Stacking of close-packed layers, with J₁, J₂, J₃ and K

An infinite stack of close-packed layers has each layer in position A, B or C, unlike the one below. Let σᵢ = +1 if the step to layer i is A→B, B→C or C→A, and −1 otherwise. The energy is the sum over i of w = −J₁σᵢ₋₁σᵢ − J₂σᵢ₋₂σᵢ − J₃σᵢ₋₃σᵢ − Kσᵢ₋₃σᵢ₋₂σᵢ₋₁σᵢ. Bound the least energy per layer, E₀, over all sequences, for (J₁, J₂, J₃, K) = (−4, −2, 5, −3), (5, −2, −1, 2) and (4, 1, 1, −3).

Call a layer h if its two neighbours have the same position, and c otherwise. Then σ changes sign exactly at the h layers, so the letters fix every term. A sequence is a walk v → v′ on 4 states, the last two symbols, and w(x) is the cost of appending x. For any function u, u(v′) − u(v) telescopes, so E₀ ≥ min [w + u(v′) − u(v)] over all steps. Any cycle's mean cost is an upper bound, and the best u reaches the minimum mean cycle.

For (−4, −2, 5, −3), no step is cheaper than appending h to ch, so E₀ ≥ −4 + 2 − 5 − 3 = −10. Howard's policy iteration chooses one step p from each state, at first the cheapest. It keeps the best cycle, reroutes the states that miss it, and solves u(v) = w − (cycle mean) + u(v′) along p. The next round takes the steps of least w + u(v′). The table gives each round's p, after rerouting, and its u.

v | w(c) | w(h) | p₁ | u₁
cc | 4 | −4 | h | 4
ch | 10 | −10 | h | 0
hc | 8 | −8 | h | 0
hh | −6 | 6 | c | 2

Round 1: repeating (hch) = 9R gives E₀ ≤ −8. Take u = u₁. Then no excess Δ = w + u(v′) − u(v) + 8 is negative:

v | u | Δ(c) | Δ(h)
cc | 4 | 12 | 0
ch | 0 | 18 | 0
hc | 0 | 20 | 0
hh | 2 | 0 | 14

Δ vanishes along hh → hc → ch → hh, which repeats (chh), the polytype 9R with layers ABCBCACAB, so E₀ = (J₁ + J₂ − 3J₃ + K)/3 = −8. No other cycle ties. A cheapest fault, …(chh) h (chh)…, pays 14 on hh → hh. Now vary K alone. As E₀ is concave, certificates at the crossings and limits (not shown) prove the whole table.

a ground state | E₀ | range
(cchh) = 12R | K | K ≤ −21/2
(chh) = 9R | (K − 21)/3 | −21/2 ≤ K ≤ 15/4
(ch) = 4H | −2 − K | K ≥ 15/4

For (5, −2, −1, 2), no step is cheaper than appending c to ch, so E₀ ≥ −5 − 2 − 1 − 2 = −10.

v | w(c) | w(h) | p₁ | u₁
cc | −4 | 4 | c | 0
ch | −10 | 10 | c | −4
hc | −2 | 2 | c | 2
hh | −4 | 4 | c | 2

Round 1: repeating (c) = 3C gives E₀ ≤ −4. Take u = u₁. Then no excess Δ = w + u(v′) − u(v) + 4 is negative:

v | u | Δ(c) | Δ(h)
cc | 0 | 0 | 4
ch | −4 | 0 | 20
hc | 2 | 0 | 0
hh | 2 | 0 | 8

Δ vanishes along cc → cc, which repeats (c), the polytype 3C with layers ABC, so E₀ = −J₁ − J₂ − J₃ − K = −4. The only other such cycle, (ch) = 4H, shares no state with it, so there is no residual entropy. Now vary K alone.

a ground state | E₀ | range
(cchh) = 12R | K | K ≤ −5
(cch) = 6H | (K − 10)/3 | −5 ≤ K ≤ 1
(c) = 3C | −2 − K | K ≥ 1

For (4, 1, 1, −3), no step is cheaper than appending c to hc, so E₀ ≥ −4 − 1 + 1 − 3 = −7.

v | w(c) | w(h) | p₁ | u₁
cc | −3 | 3 | c | 0
ch | 1 | −1 | h | −6
hc | −7 | 7 | c | −4
hh | −7 | 7 | c | −8

Round 1: repeating (c) = 3C gives E₀ ≤ −3. Take u = u₁. Then no excess Δ = w + u(v′) − u(v) + 3 is negative:

v | u | Δ(c) | Δ(h)
cc | 0 | 0 | 0
ch | −6 | 6 | 0
hc | −4 | 0 | 8
hh | −8 | 0 | 10

Δ vanishes along cc → cc, which repeats (c), the polytype 3C with layers ABC, so E₀ = −J₁ − J₂ − J₃ − K = −3. Other cycles, such as (cchh) = 12R, have no excess either. In all, 5 steps on 4 states lie on such cycles. The largest eigenvalue of their adjacency matrix is the root 1.3803 of x⁴ − x³ − 1, whose logarithm, 0.322, is the residual entropy per layer. Now vary J₂ alone.

a ground state | E₀ | range
(ch) = 4H | 3 + J₂ | J₂ ≤ −13/2
(cch) = 6H | (J₂ − 4)/3 | −13/2 ≤ J₂ ≤ −5
(cchh) = 12R | −3 | −5 ≤ J₂ ≤ 1
(c) = 3C | −2 − J₂ | J₂ ≥ 1